Branching on symmetry in a 2-RDM bound: 9 electrons in 8 orbitals of the cyanomethyl radical with its C1–H4 and C1–H5 bonds stretched to 2.05 Å

The cyanomethyl radical (C₂H₂N, SMILES [CH2]C#N, with its heavy atoms numbered from the left), with its C1–H4 and C1–H5 bonds stretched from 1.07 to 2.05 Å. Bond lengths in Å: C2–N 1.16. We keep 9 electrons in 8 delocalized ROHF/cc-pVDZ orbitals of the doublet, named by their main parts, and freeze the other 12. Filled in the mean field: 1 = sp(N), 2 = σ(H4–C1–H5), 3 = π(C2–N), 4 = σ′(H4–C1–H5). Half filled: 5 = p(C1) − p(N). Empty: 6 = σ*(C1–H4) + σ*(C1–H5), 7 = σ*(C1–H4) − σ*(C1–H5), 8 = π*(C2–N).

H = Σ h_pq E_pq + ½ Σ (pq|rs)(E_pq E_rs − δ_qr E_ps), where E_pq = a_p†a_q + b_p†b_q, and a and b annihilate up and down electrons. Our bounds are for this finite model, defined by these rounded integrals, with h_pq = h_qp, (pq|rs) = (qp|rs) = (rs|pq) and all others zero. Repulsion integrals under 10 were replaced by their mean field. All energies are in millihartree.
h11 = −3140, h22 = −2847, h33 = −3017, h44 = −2382, h55 = −2871, h66 = −2191, h77 = −2499, h88 = −2632, h12 = 27, h16 = −31, h26 = −405, h35 = 1, h38 = 120, h47 = −444, h58 = −43
(11|11) = 741, (11|22) = 172, (11|33) = 457, (11|44) = 154, (11|55) = 250, (11|66) = 139, (11|77) = 179, (11|88) = 450, (22|22) = 473, (22|33) = 218, (22|44) = 354, (22|55) = 414, (22|66) = 375, (22|77) = 417, (22|88) = 259, (33|33) = 504, (33|44) = 198, (33|55) = 314, (33|66) = 178, (33|77) = 239, (33|88) = 495, (44|44) = 342, (44|55) = 309, (44|66) = 351, (44|77) = 362, (44|88) = 222, (55|55) = 493, (55|66) = 303, (55|77) = 406, (55|88) = 354, (66|66) = 396, (66|77) = 367, (66|88) = 204, (77|77) = 447, (77|88) = 276, (88|88) = 520
(12|12) = 21, (13|13) = 36, (15|15) = 13, (18|18) = 47, (24|24) = 82, (25|25) = 53, (26|26) = 100, (27|27) = 50, (28|28) = 12, (35|35) = 58, (38|38) = 126, (46|46) = 106, (47|47) = 102, (56|56) = 16, (57|57) = 17, (58|58) = 68, (67|67) = 102
(11|12) = −87, (11|16) = −10, (11|26) = 20, (11|35) = −110, (11|38) = −131, (11|47) = 33, (11|58) = 111, (22|12) = 48, (22|16) = 19, (22|26) = 110, (22|35) = 62, (22|38) = 14, (22|47) = 80, (22|58) = −87, (33|12) = −34, (33|26) = 34, (33|35) = −60, (33|47) = 52, (33|58) = 71, (44|12) = 31, (44|26) = 12, (44|35) = 41, (44|38) = 19, (44|47) = 13, (44|58) = −48, (55|12) = 29, (55|16) = 18, (55|26) = 115, (55|35) = 62, (55|38) = 13, (55|47) = 119, (55|58) = −75, (66|12) = 36, (66|26) = 11, (66|35) = 42, (66|38) = 14, (66|47) = −16, (66|58) = −56, (77|12) = 39, (77|16) = 13, (77|26) = 68, (77|35) = 60, (77|38) = 23, (77|47) = 80, (77|58) = −74, (88|12) = −26, (88|26) = 51, (88|35) = −35, (88|38) = 20, (88|47) = 67, (88|58) = 53
(12|26) = 16, (12|35) = 27, (12|38) = 23, (12|47) = 10, (12|58) = −31, (13|15) = −20, (13|18) = −38, (14|24) = 11, (14|67) = 10, (15|18) = 22, (16|26) = 14, (16|47) = 11, (23|25) = 10, (24|27) = 12, (24|46) = −64, (24|67) = 83, (25|28) = −23, (25|56) = 28, (25|68) = −15, (26|35) = 24, (26|47) = 84, (26|58) = −38, (27|46) = 41, (28|56) = −13, (35|38) = 50, (35|47) = 24, (35|58) = −53, (38|58) = −28, (45|57) = 12, (46|67) = −88, (47|58) = −29

We want a narrow window on the energy E of the lowest doublet. Does symmetry help more than further positivity conditions? The variational 2-RDM (two-electron reduced density matrix) lower bound, or bootstrap, is a semidefinite program. Its unknowns are the one- and two-body moments (expectation values), and it minimizes ⟨H⟩ under conditions that the true state meets. The moments that it finds, the minimizer, need not be those of any state. They can be taken real, and averaged over spin rotations and the changes of orbitals' signs that leave H unchanged. For an open shell, averaging over rotations makes the program smaller but the bound weaker. We start with the sum rules ⟨N⟩ = 9, ⟨E_pq N⟩ = 9⟨E_pq⟩ and ⟨S²⟩ = ¾, and with ⟨O†O⟩ ≥ 0 for every O that removes two electrons (the P condition), adds two (Q) or moves one (G). Our plan from the start is to branch on a symmetry. In the first step we compare that with some cheap conditions, and then we set a target for the gap. At each later step we try further conditions, going on to larger ones, up to a limit, if none gains much. We shortlist them by their results, and from that list keep the cheapest that meets the target, or else the cheapest that gains at least nine tenths as much as the best.

For orbital 1, say, α1 = a1†a1, β1 = b1†b1, α1′ = 1 − α1, n1 = E11, m1 = 2 − n1, q1 = n1 − 1, S1 is its spin, and s1 and d1 project on single and double occupation. A configuration lists the number of electrons in each orbital. The upper bound comes from a trial state, here the lowest doublet eigenvector, at −15344.162. Its main configurations, with their weights rounded down, are 22221000 73.9%, 21211110 6.3%, 22201200 5.1%, 21221100 3.0%, 22121001 1.7%, 22211010 1.6%. Numbers are computed in floating point unless they are called proved. Proved bounds are rounded outwards. Unproved energies and gains can be off by 1 in their last digit, as we round them so that they add up. Working uses the printed numbers, an expectation value given without working uses the unrounded moments, and a 0 may be a small number rounded.

Step 1. P, Q and G give −15371.130, which leaves a gap of 26.968. We show a few of the moments, rounded, in units of 10⁻³. We mostly pick ones that differ a lot from the trial state's, or that a test below depends on.
moment | meaning | trial state | minimizer
d8 | π*(C2–N) doubly occupied | 18 | 34
q5 | excess electrons in orbital 5 | 12 | −38
s5 | orbital 5 singly occupied | 982 | 932
S4·S5 | spin correlation of σ′(H4–C1–H5) and orbital 5 | −24 | 11
S5·S6 | spin correlation of orbital 5 and orbital 6 | −35 | 20
S5·S8 | spin correlation of orbital 5 and π*(C2–N) | −12 | −30
E62E85 | electrons from σ(H4–C1–H5) to orbital 6 and from orbital 5 to π*(C2–N) | 39 | 132
Against the trial state, the minimizer changes the terms of H that move no electrons by +29.50. Among the others, it saves most on moving an electron from σ′(H4–C1–H5) to orbital 7 (−9.54), then two electrons from σ(H4–C1–H5) and orbital 5 to orbital 6 and π*(C2–N) (−8.22), then an electron from orbital 5 to π*(C2–N) (−7.86).

To find the numbered tests, we scan thousands of simple inequalities at the minimizer, and pick a few that it breaks, favouring short ones with a large estimated gain. For contrast, we sometimes add one that it meets.

(1) The spin of orbital 5 can couple to π*(C2–N) only while that holds one electron, and S5·S8 is −¾ in a singlet and ¼ in a triplet. So S5·S8 ≥ −¾ s8.
⟨¾ s8 + S5·S8⟩ = ¾(7) + (−30) = −24.75, which is impossible. The trial state gives 10. Mixing in 24.75/34.75 ≈ 71% of the trial state would repair it, so alone it can close at most that much of the gap.

Erdahl's T1 condition is ⟨O†O + OO†⟩ ≥ 0 for any sum O of products of three annihilators. The three-body terms cancel. T2 is like T1, but for products of a creator followed by two annihilators. Braces limit O to some orbitals. Three sets in braces give the orbitals for each of O's three factors. We can ask that a few orbitals have a positive reduced density matrix, with only the electron numbers and spins that the other orbitals can complete. Its higher moments are new unknowns, shared with any other condition on those orbitals. Three-positivity is ⟨O†O⟩ ≥ 0 for every O with terms of degree one and three, with the three-body moments as new unknowns.
A condition's cost is its number of Lagrange multipliers: one for an equation or inequality, and r(r + 1)/2 for each spin block with r rows, which makes 6304 for P, Q and G. Its least eigenvalue is that of its matrix at the current minimizer, in the moments' units, with a row for each distinct product of operators. Its gain is the rise in the bound when we add it and solve again. A density matrix has a row for each allowed state. Higher moments are chosen to make the least eigenvalue as large as possible, even where kept conditions share them.
To search for good orbitals for a type of condition, we estimate the gains of many choices, solve with up to three of the most promising, and list the best. Other candidates may just take the orbitals of a numbered test. In all we solve with 9 conditions, and list 6.
condition | cost | least eigenvalue | gain
(1) alone | 1 | – | 1.586
(1) for every choice of orbitals | 56 | – | 1.843
T2 on {3,5,8}†{3,5}{5,8} | 276 | −23 | 4.560
density matrices of {2,5,8}, {3,5,8}, {4,5,8} and {5,6,8} | 420 | −1.8 | 7.962
T1 on {2,4,5,6,7} | 875 | −39 | 6.688
three-positivity on {3,5,8} | 1094 | −21 | 5.622

Now consider symmetry. Every term of H changes the number of electrons in {4,7}, {1,2,6} or {3,5,8} by an even amount, so an eigenstate can be taken to have a definite parity there, which is that of the number of singly occupied orbitals.
{4,7} is even in the trial state, which requires −s4 + s7 = 0. The minimizer has ⟨−s4 + s7⟩ = −68 + 51 = −17, which shows that it mixes in the other parity.
{1,2,6} is even in the trial state, which requires four inequalities. The minimizer does worst on s1 + s2 − s6 ≥ 0, with ⟨s1 + s2 − s6⟩ = 3 + 46 − 171 = −122, which shows that it mixes in the other parity.
{3,5,8} is odd in the trial state, which requires four inequalities. The minimizer does worst on −1 + s3 + s5 + s8 ≥ 0, with ⟨−1 + s3 + s5 + s8⟩ = −1000 + 20 + 932 + 7 = −41, which shows that it mixes in the other parity.

We can add the density matrix of such a set with both parities, or branch: solve once with only its even states and once with only its odd ones, and take the lower of the two bounds.
orbitals | both parities | even | odd | gain
{4,7} | −15371.130 | −15370.831 | −15313.831 | 0.299
{1,2,6} | −15371.037 | −15369.199 | −15320.579 | 1.931
{3,5,8} | −15365.455 | −15299.064 | −15364.549 | 6.581
As planned, we branch. Going by the table, we pick {3,5,8}, which gains less than the best of the conditions above, even though we put a low cap on their cost. The density matrix with both parities already gives 5.675 of that gain. Adding all of T1 instead would gain 16.516 at a cost of 15792. The even branch is already above the trial state, so only the odd one needs more work, and its gap is 20.387. We set a target of 1.5. From now on, a density matrix keeps only the states that can occur in that branch.

Step 2. The unit is now 10⁻⁴.
moment | meaning | trial state | minimizer
d7 | orbital 7 doubly occupied | 262 | 462
m2n6 | holes in σ(H4–C1–H5) times electrons in orbital 6 | 1922 | 2409
S4·S5 | spin correlation of σ′(H4–C1–H5) and orbital 5 | −239 | 61
S5·S6 | spin correlation of orbital 5 and orbital 6 | −349 | −25
E62E85 | electrons from σ(H4–C1–H5) to orbital 6 and from orbital 5 to π*(C2–N) | 392 | 1244

The negative eigenvalues of the whole T1 matrix, over spin orbitals, add up to −8954 in those units, with most weight on products of the orbitals 268 (7%), 347 (7%), 456 (6%) and 257 (5%). Those of T2 add up to −42174, led by 2†26 (3%), 7†47 (2%), 4†45 (2%) and 2†38 (2%).

(2) This tests the amplitude for moving an electron from σ(H4–C1–H5) to orbital 6 with the T2 operators u = b7†a6a7, v = b2†a2a6 and w = b5†a2a5, writing (u,v) for ⟨u†v + vu†⟩.
(u,u) = ⟨α6α7β7′ + α6′α7′β7⟩ = ⟨β7 + α6α7 − α6β7 − α7β7⟩ = 755 + 166 − 485 − 462 = −26, which is already impossible
(v,v) = ⟨α2β2′α6 + α2′β2α6′⟩ = ⟨α2′ − α2′β2′ − α2′α6 + β2′α6⟩ = 830 − 513 − 671 + 533 = 179
(w,w) = ⟨α2α5β5′ + α2′α5′β5⟩ = ⟨α5 − α2′α5 + α2′β5 − α5β5⟩ = 5058 − 436 + 431 − 138 = 4915
(u,v) = ⟨a2†b7†b2a7⟩ = −129
(u,w) = 0
(v,w) = ⟨−a6†b5†b2a5⟩ = 866
For O = 6u + 5v − w, (O,O) = 36(−26) + 25(179) + 4915 + 60(−129) − 12(0) − 10(866) = −7946, which is impossible. The trial state gives 8600. So alone it can close at most 7946/16546 ≈ 48% of the gap.

(3) X = α6 + β6 + β7 − β2′ − β4′ takes integer values, so X(X − 1) ≥ 0.
⟨½X(X − 1)⟩ = ⟨β2′ + β4′ + β2′β4′ − β2′α6 − β2′β6 − β2′β7 − β4′α6 − β4′β6 − β4′β7 + α6β6 + α6β7 + β6β7⟩ = 830 + 1260 + 196 − 533 − 671 − 311 − 932 − 806 − 603 + 840 + 485 + 166 = −79, which is impossible. The trial state gives 77. So alone it can close at most 79/156 ≈ 51% of the gap.

(4) This tests the amplitude for moving a pair from σ′(H4–C1–H5) to orbital 6 with the T1 operators u = a2a6b6 and v = a2a4b4.
(u,u) = ⟨α2α6β6 + α2′α6′β6′⟩ = ⟨α2′ − α2′α6 − α2′β6 + α6β6⟩ = 830 − 671 − 533 + 840 = 466
(v,v) = ⟨α2α4β4 + α2′α4′β4′⟩ = ⟨1 − α2′ − α4′ − β4′ + α2′α4′ + α2′β4′ + α4′β4′⟩ = 10000 − 830 − 1260 − 1260 + 196 + 439 + 961 = 8246
(u,v) = ⟨a6†b6†b4a4⟩ = −2224
For O = 7u + 2v, (O,O) = 49(466) + 4(8246) + 28(−2224) = −6454, which is impossible. The trial state gives 2115. So alone it can close at most 6454/8569 ≈ 75% of the gap.

Doublet or quartet limits O to that spin.
We solve with 16 conditions, and list 11.
condition | cost | least eigenvalue | gain
(2) alone | 1 | – | 0.373
(3) alone | 1 | – | 0.149
(4) alone | 1 | – | 0.419
(4) with any coefficients | 3 | −125 | 0.428
T2 on {4,6,7} | 423 | −127 | 0.491
quartet T1 on {2,3,4,5,6,7,8} | 630 | −128 | 0.933
quartet T2 on {2,4,5,7}†{2,4,6,7}{4,5,6,7} | 820 | −175 | 1.841
T1 on {2,4,5,6,7} | 875 | −293 | 4.605
density matrix of {2,5,6,7} | 935 | −7.1 | 2.202
density matrix of {2,5,6,8} | 937 | −7.8 | 6.258
doublet T1 on {2,4,6}{4,5,6}{4,5,6,7,8} | 1035 | −318 | 4.731
We keep the density matrix of {2,5,6,8}, and the gap falls to 14.129.

Step 3. The unit is now 10⁻³.
moment | meaning | trial state | minimizer
d7 | orbital 7 doubly occupied | 26 | 42
m2n6 | holes in σ(H4–C1–H5) times electrons in orbital 6 | 192 | 241
S2·S3 | spin correlation of σ(H4–C1–H5) and π(C2–N) | 0 | −14
S4·S5 | spin correlation of σ′(H4–C1–H5) and orbital 5 | −24 | 18
E74 | an electron from σ′(H4–C1–H5) to orbital 7 | 33 | 41

The negative eigenvalues of T1 add up to −511, led by 457 (8%), 456 (8%), 257 (7%) and 347 (6%). Those of T2 add up to −2450, led by 4†45 (3%), 6†47 (3%), 7†47 (3%) and 2†26 (2%).

(5) This tests the amplitude for moving a pair from σ′(H4–C1–H5) to orbital 6 with the T1 operators u = a2a6b6, v = a2a4b7, w = a2a4b4 and x = a2a7b7.
(u,u) = ⟨α2α6β6 + α2′α6′β6′⟩ = ⟨α2′ − α2′α6 − α2′β6 + α6β6⟩ = 40
(v,v) = ⟨α2α4β7 + α2′α4′β7′⟩ = ⟨β7 + α2′α4′ − α2′β7 − α4′β7⟩ = 3
(w,w) = ⟨α2α4β4 + α2′α4′β4′⟩ = ⟨1 − α2′ − α4′ − β4′ + α2′α4′ + α2′β4′ + α4′β4′⟩ = 816
(x,x) = ⟨α2α7β7 + α2′α7′β7′⟩ = ⟨α2′ − α2′α7 − α2′β7 + α7β7⟩ = 61
(u,v) = ⟨a6†b6†b7a4⟩ = −2
(u,w) = ⟨a6†b6†b4a4⟩ = −202
(u,x) = ⟨a7†b7†b6a6⟩ = 43
(v,w) = ⟨b7†b4 − b7†b4α2′ − b7†b4α4′⟩ = 16
(v,x) = ⟨−a7†a4α2′ + a7†a4β7⟩ = −13
(w,x) = ⟨a7†b7†b4a4⟩ = −153
For O = 5u − 2v + w − x, (O,O) = 25(40) + 4(3) + 816 + 61 − 20(−2) + 10(−202) − 10(43) − 4(16) + 4(−13) − 2(−153) = −331, which is impossible. The trial state gives 122.

(6) W = S6·S7 − S2·S7 vanishes unless orbital 7 has an unpaired electron. If only orbital 6 has one too, W ≥ −¾, and if only 2 has, W ≥ −¼. If both have, W is 0 in the quartet and ±½√3 in the doublets. So, rounding down, W ≥ −⅞ s7.
⟨⅞ s7 + S6·S7 − S2·S7⟩ = ⅞(69) + (−55) − 17 ≈ −11.6, which is impossible. The trial state gives 19.4. So alone it can close at most 11.6/31 ≈ 37% of the gap.

We solve with 14 conditions, and list 9.
condition | cost | least eigenvalue | gain
(6) alone | 1 | – | 0.073
(5) with any coefficients | 10 | −11 | 0.470
density matrix of {2,6,7} | 105 | −0.92 | 0.699
quartet T2 on {4,5,6,7} | 300 | −10 | 0.339
T1 on {2,6}{4,5,6,7}{4,5,6,7} | 451 | −26 | 2.674
doublet T1 on {2,4,5}{4,6,7}{4,5,6,7} | 561 | −26 | 2.825
quartet T1 on {2,3,4,5,6,7,8} | 630 | −6.5 | 0.187
density matrix of {2,4,6,7} | 934 | −0.37 | 3.214
doublet T1 on {2,4,6}{4,5,6}{4,5,6,7,8} | 1035 | −27 | 2.954
We keep the density matrix of {2,4,6,7}, and the gap falls to 10.915.

Step 4. The unit is now 10⁻⁴.
moment | meaning | trial state | minimizer
S2·S3 | spin correlation of σ(H4–C1–H5) and π(C2–N) | 0 | −124
S2·S4 | spin correlation of σ(H4–C1–H5) and σ′(H4–C1–H5) | −448 | −563
S4·S5 | spin correlation of σ′(H4–C1–H5) and orbital 5 | −239 | 178
E62 | an electron from σ(H4–C1–H5) to orbital 6 | −993 | −1105
E62E74 | electrons from σ(H4–C1–H5) to orbital 6 and from σ′(H4–C1–H5) to orbital 7 | −3141 | −3318
Against the trial state, the minimizer changes the terms of H that move no electrons by +19.44. Among the others, it saves most on moving two electrons from σ(H4–C1–H5) and σ′(H4–C1–H5) to orbitals 6 and 7 (−4.27), then an electron from σ(H4–C1–H5) to orbital 6 (−3.85), then a pair from σ(H4–C1–H5) to orbital 6 (−2.64).

The negative eigenvalues of T1 add up to −3717, led by 456 (11%), 457 (9%), 257 (7%) and 238 (5%). Those of T2 add up to −17802, led by 4†45 (4%), 2†26 (3%), 5†46 (3%) and 2†25 (2%).

(7) This tests the amplitude for moving an electron from σ(H4–C1–H5) to orbital 6 with the T2 operators u = b2†a2b5, v = b4†a4b5, w = b2†a5b6 and x = a6†a2a5.
(u,u) = ⟨α2β2′β5 + α2′β2β5′⟩ = ⟨α2′ − α2′β2′ − α2′β5 + β2′β5⟩ = 463
(v,v) = ⟨α4β4′β5 + α4′β4β5′⟩ = ⟨α4′ − α4′β4′ − α4′β5 + β4′β5⟩ = 316
(w,w) = ⟨β2′α5β6 + β2α5′β6′⟩ = ⟨1 − β2′ − α5 − β6 + β2′α5 + β2′β6 + α5β6⟩ = 4692
(x,x) = ⟨α2α5α6′ + α2′α5′α6⟩ = ⟨α5 − α2′α5 + α2′α6 − α5α6⟩ = 4696
(u,v) = ⟨−a2†b4†b2a4⟩ = −375
(u,w) = ⟨a5†b6†b5a2⟩ = −853
(u,x) = ⟨a6†b5†b2a5⟩ = −853
(v,w) = 0
(v,x) = 0
(w,x) = ⟨−a6†b6†b2a2⟩ = 1342
For O = 7u + 6v + w + x, (O,O) = 49(463) + 36(316) + 4692 + 4696 + 84(−375) + 14(−853) + 14(−853) + 12(0) + 12(0) + 2(1342) = −9249, which is impossible. The trial state gives 10161. So alone it can close at most 9249/19410 ≈ 48% of the gap.

T2′ extends T2 by letting each of its two squares add its own single annihilators, on any of the same orbitals, to O.
We solve with 24 conditions, and list 12. From a long list like this one we also drop some at random, but never the best of all.
condition | cost | least eigenvalue | gain
(7) alone | 1 | – | 0.228
T2 on {2,4,6}†{5}{2,4,6} | 216 | −190 | 0.413
T2 on {4,5,7} | 423 | −341 | 0.354
doublet T1 on {2,5,6}{3,5,6}{4,5,7} | 741 | −271 | 1.788
quartet T2 on {2,5,6,7}†{2,5,6,7}{4,5,6,7} | 820 | −67 | 0.767
T2 on {2,6,7}†{5,8}{2,6,7} | 837 | −99 | 0.527
doublet T1 on {2,4,6}{4,5,6}{4,5,6,7,8} | 1035 | −257 | 1.275
T2 on {2,4,5,7} | 2380 | −431 | 0.446
T1 on {2,3,4,5,6,7} | 2695 | −271 | 2.123
T1 on {2,3,4}{2,4,5,8}{5,6,7,8} | 2724 | −198 | 1.280
T2′ on {2,4,5,7}†{2,4,5,7}{2,4,5,6,7} | 6491 | −450 | 2.259
T1 on {2,3,4,5,6,7,8} | 6958 | −282 | 3.086
We keep T1 on {2,3,4,5,6,7,8}, and the gap falls to 7.829.

Step 5.
moment | meaning | trial state | minimizer
m4n6 | holes in σ′(H4–C1–H5) times electrons in orbital 6 | 3157 | 3285
S1·S6 | spin correlation of sp(N) and orbital 6 | −6 | −40
S3·S4 | spin correlation of π(C2–N) and σ′(H4–C1–H5) | −1 | 49
S4·S8 | spin correlation of σ′(H4–C1–H5) and π*(C2–N) | −1 | 48
E62E74 | electrons from σ(H4–C1–H5) to orbital 6 and from σ′(H4–C1–H5) to orbital 7 | −3141 | −3382

The negative eigenvalues of T1 add up to −476, led by 267 (8%), 178 (8%), 358 (6%) and 167 (5%). Those of T2 add up to −4139, led by 1†16 (3%), 2†25 (3%), 5†38 (3%) and 2†26 (3%).

(8) The spin of orbital 6 can couple to sp(N) only while that holds one electron. So S1·S6 ≥ −¾ s1.
⟨¾ s1 + S1·S6⟩ = ¾(33) + (−40) = −15.25, which is impossible. The trial state gives 11.2.

(9) X = α5 + α6 + α7 − α2′ − α4′ takes integer values, so X(X − 1) ≥ 0.
⟨½X(X − 1)⟩ = ⟨α2′ + α4′ + α2′α4′ − α2′α5 − α2′α6 − α2′α7 − α4′α5 − α4′α6 − α4′α7 + α5α6 + α5α7 + α6α7⟩ = 795 + 1286 + 75 − 394 − 570 − 233 − 735 − 771 − 513 + 574 + 375 + 75 = −36, which is impossible. The trial state gives 9.1. So alone it can close at most 36/45.1 ≈ 80% of the gap.

We solve with 13 conditions, and list 10.
condition | cost | least eigenvalue | gain
(9) alone | 1 | – | 0.132
density matrix of {1,6} | 15 | −4.1 | 0.060
density matrix of {1,4,6,7} | 934 | −0.70 | 0.348
T2 on {1,2,4,6,7}†{1,5}{2,4,5,6,7} | 5595 | −38 | 0.353
T1 on {2,3,4,7}{5,6,7,8}{1,4,5,6,8} | 6985 | −28 | 0.185
T2 on {1,2,4,5,6,7}†{1,2,5}{4,5,6,7} | 11802 | −54 | 0.455
all of T1 | 15792 | −33 | 1.049
T2′ on {1,2,4,6,7}†{2,4,6,7}{1,2,4,5,6,7} | 17363 | −70 | 0.731
quartet T2 | 25200 | −67 | 0.758
T2′ on {1,2,4,5,6,7} | 30201 | −133 | 1.815
We keep T2′ on {1,2,4,5,6,7}, and the gap falls to 6.014.

Step 6.
moment | meaning | trial state | minimizer
m2m3 | holes in σ(H4–C1–H5) times holes in π(C2–N) | 120 | 332
m2n8 | holes in σ(H4–C1–H5) times electrons in π*(C2–N) | 122 | 316
n6n8 | electrons in orbital 6 times electrons in π*(C2–N) | 185 | 408
E83² | a pair from π(C2–N) to π*(C2–N) | −2470 | −2604
E62E74 | electrons from σ(H4–C1–H5) to orbital 6 and from σ′(H4–C1–H5) to orbital 7 | −3141 | −3303

The negative eigenvalues of T1 add up to −176, led by 188 (12%), 358 (10%), 257 (9%) and 178 (7%). Those of T2 add up to −2056, led by 5†38 (8%), 3†35 (5%), 8†58 (5%) and 4†18 (3%).

(10) Let T = S1 + S3, the spin of sp(N) and π(C2–N), and R = S − T. They must couple to spin ½, so T·S = ½(S² + T² − R²) is 0 if T² = 0, and otherwise has these ranges: T² = ¾, −¼ to ¾; T² = 2, −½ to 1. So T² − T·S ≥ 0.
⟨T·R⟩ = ⟨S1·S2 + S1·S4 + S1·S5 + S1·S6 + S1·S7 + S1·S8 + S2·S3 + S3·S4 + S3·S5 + S3·S6 + S3·S7 + S3·S8⟩ = −7 + (−7) + 4 + (−16) + 3 + 3 + 17 + 23 + (−88) + (−9) + 8 + 49 = −20
With T·S = T² + T·R, ⟨T² − T·S⟩ = ⟨−T·R⟩ = 20, so it holds. The trial state gives 58.

A triangle inequality says that the probabilities of an occupation pattern on three spin orbitals and of its opposite have a nonnegative sum.
We solve with 6 conditions, and list 5.
condition | cost | least eigenvalue | gain
density matrix of {1,3,5,8} | 252 | −1.2 | 0.620
all triangle inequalities | 1120 | 5.3 | 0.000
T2 on {2,3,5,6,8} | 9150 | −19 | 0.170
quartet T2 on {1,2,3,4,5,6,8} | 10878 | −26 | 0.073
all of T1 | 15792 | −15 | 0.548
We keep the density matrix of {1,3,5,8}, and the gap falls to 5.394.

We stop here, at our limit of six steps.

The bound falls short of the target. Without branching, the same additions and the density matrix of {3,5,8} with both parities would leave 5.687. For comparison, the odd branch would leave 9.185 with all of T1 at a cost of 15792, or 2.167 with all of T2′ at a cost of 164856.

For the member of the multiplet with Sz = S, which S₊ annihilates, instead of the average over rotations, P, Q and G alone would cost 18200 and leave an energy gap of 15.591.

For the conditions that we kept, the Lagrange multipliers write H as a constant plus terms with nonnegative expectation values (a sum-of-squares certificate, too long to print). Rounding them and the trial state, checking in exact arithmetic and rounding the result outwards proves that the even branch is at least −15299.064, and that −15349.557 ≤ E ≤ −15344.162.
Evaluating the certificate in the trial state shows where the remaining gap is, rounded so as to add up: 0.129 in P, 0.229 in Q, 1.800 in G, 0.009 in the density matrix of {3,5,8}, 0.605 in the density matrix of {2,5,6,8}, 0.245 in the density matrix of {2,4,6,7}, 1.318 in T1 on {2,3,4,5,6,7,8}, 0.801 in T2′ on {1,2,4,5,6,7} and 0.258 in the density matrix of {1,3,5,8}.